Weighted cluster bounds for the periodic Anderson model on the honeycomb lattice with second-neighbour bonds at n = 2

Spin-½ electrons move on an infinite two-dimensional lattice with sites A and B in each cell. Each site i also has a second orbital, labelled i′. Each cell's bonds, with the far end's cell offset in brackets, are of two types:
  α (first neighbours): A–B, B–A(1,0), B–A(0,1), with t = 1
  β (second neighbours): A–A(1,0), B–B(1,0), A–A(0,1), B–B(0,1), A–A(1,−1), B–B(1,−1), with t = 0.5
Each site has nine bonds.

  H = −Σ_bonds t T_ij + Σ_sites [U₂ d_i′ − v T_ii′],

with T_ij = Σ_σ (c†_iσ c_jσ + h.c.), n_i = n_i↑ + n_i↓ and d_i = n_i↑ n_i↓. Here U₂ = 6 and v = 0.75. There are n = 2 electrons per site, or 4 per cell, and e is the ground-state energy per site. How well do clusters of 2 to 4 sites, and stars, bound e from below?

Bounds are rounded outwards (lower ones down, upper ones up), and levels are rounded down unless marked “about”. Unless stated otherwise, gaps and percentages come from the printed numbers.

Single bonds. Sharing each site's terms equally among its bonds writes H − μ Σ (n_i + n_i′), with μ = 1, as a sum of two-site operators h.
  α, 3 per cell: h = −T_12 − (1/12)(T_11′ + T_22′) + (2/3)(d_1′ + d_2′) − (1/9)(n_1 + n_1′ + n_2 + n_2′). With N = 0 to 8 electrons the lowest levels are 0, −11/18 − (1/12)√37 ≥ −1.1181, −2.2361, −2.3527, −2.4559, −1.9257, −1.3723, −5/18 − (1/12)√5 ≥ −0.4642 and 4/9.
  β, 6 per cell: h = −0.5 T_12 − (1/12)(T_11′ + T_22′) + (2/3)(d_1′ + d_2′) − (1/9)(n_1 + n_1′ + n_2 + n_2′). The levels are 0, −13/36 − (1/12)√10 ≥ −0.6247, −1.2492, −1.3701, −1.4654, −1.1268, −0.7134, −1/36 − (1/12)√2 ≥ −0.1457 and 4/9.
A cell has ⟨Σ (n_i + n_i′)⟩ = 4, so e ≥ [3 × (−2.4559) + 6 × (−1.4654) + 1 × 4]/2 ≥ −6.0801.

Stars. Give each site its own terms, with μ = 0.4, and half of each of its bonds. Its neighbours then enter through a single orbital 2, with hopping ½√(Σt²).
  Σt² = 3 × 1² + 6 × 0.5², so h = −√1.125 T_12 − 0.75 T_11′ + 6 d_1′ − 0.4(n_1 + n_1′), with lowest levels 0, −1.5848, −3.0955, −3.2016, −2.5367, −1.2954 and 4.4 for N = 0 to 6.
So e ≥ [2 × (−3.2016) + 0.4 × 4]/2 = −2.4016.

Upper bounds come from trial states. Uncorrelated sites, filled at random so as to minimize just the on-site terms, have energy about −1.1423. A Hartree–Fock state (local spins up to 0.44 per orbital, hardly any net spin) gives e ≤ −1.8540. Separate strips holding 4/9 of the bonds, in matrix-product states of bond dimension 50, give e ≤ −1.6426. A gap is the distance from a lower bound to −1.8540, relative to the energy −1.1423 + 1.8540 = 0.7117 gained over the uncorrelated sites.

Anderson's clusters. Averaging a ground state over the lattice's symmetries keeps its energy and gives equivalent terms equal means. All sites are equivalent. So if a cluster operator h has the same total coefficient, for each type of term, as one cell of H − μ Σ (n_i + n_i′), then 2e − 4μ = ⟨h⟩, which is at least the lowest level λ of h over all sectors of particle number and Sᶻ. Each bound has its own best μ, and a cluster's means refer to a mixture of the lowest states of h with the right density. The table gives the lower bound on e when each total is shared equally, and when the shares are optimized. Sites are named by position, so B10 is site B of cell (1,0).
row | sites | shape | bonds | largest sector | equal weights | optimized | gap | seconds
(a) | A00 B00 A01 | triangle | 2α 1β | 400 | −3.8149 | −3.5610 | 240% | 0.6
(b) | A00 B00 A01 A10 | complete graph | 3α 3β | 4900 | −2.4358 | −2.4358 | 82% | 9
No row reaches the star bound.

Number the sites as listed, from 1. Row (a) has bonds α 12 23, β 13. In its certificate, at μ = 2.83, h is the sum over rows of the coefficient times the average of the operators.
operators | equal share | mean at equal shares (uncertified) | optimized coefficient, rounded
T_ii′, total −1.5:
  T_11′, T_33′ | 2/3 | 0.29 | −1.5
  T_22′ | 1/3 | 1.29 | 0
d_i′, total 12:
  d_1′, d_3′ | 2/3 | 0.004 | 11.95
  d_2′ | 1/3 | 0.03 | 0.05
n_i, total −5.66:
  n_1, n_3 | 2/3 | 0.93 | −4.89
  n_2 | 1/3 | 1.29 | −0.77
n_i′, total −5.66:
  n_1′, n_3′ | 2/3 | 0.98 | −5.64
  n_2′ | 1/3 | 0.88 | −0.02
The terms that leave no choice add −3(T_12 + T_23)/2 − 3 T_13.
With 0, 1, 2, … electrons the lowest levels are about 0.00, −6.40, −12.80, −15.74, −18.424, −18.444, −18.442, −18.444, −18.414, −18.09, −17.24, −14.00, −10.64. The proved minimum gives e ≥ [−18.4440 + 2.83 × 4]/2 = −3.5620. A separate certificate, not shown, has less rounded coefficients, and its own minimum over all particle numbers gives −3.5610. Equal weights let ⟨T_22′⟩ exceed ⟨T_11′⟩ by 1.00, and the optimum brings both to about 0.51.

Reweighting (a) gains 0.2539, or 13% of its gap at equal weights. By the unrounded bounds of separate runs, reweighting only n_i with n_i′ gives 62% of that gain, only T_ii′ gives 32% and only d_i′ gives 6%. Reweighting all but n_i with n_i′ gives 33%, all but T_ii′ gives 70% and all but d_i′ gives 88%.

The gap 1.7070 of (a) splits among the terms of H by the difference of their uncertified means:
term | coefficient per site | mean in the bound | in the best trial state | part of the gap
T_ii′ | −0.75 | 0.506 | 0.594 | −0.066
T_ij on α bonds | −1.5 | 0.562 | 0.756 | −0.291
T_ij on β bonds | −1.5 | 1.624 | 0.216 | 2.112
d_i′ | 6 | 0.016 | 0.008 | −0.048

Result: −2.4016 ≤ e ≤ −1.8540, a gap of 77%. The lower bound comes from the stars, as worked above.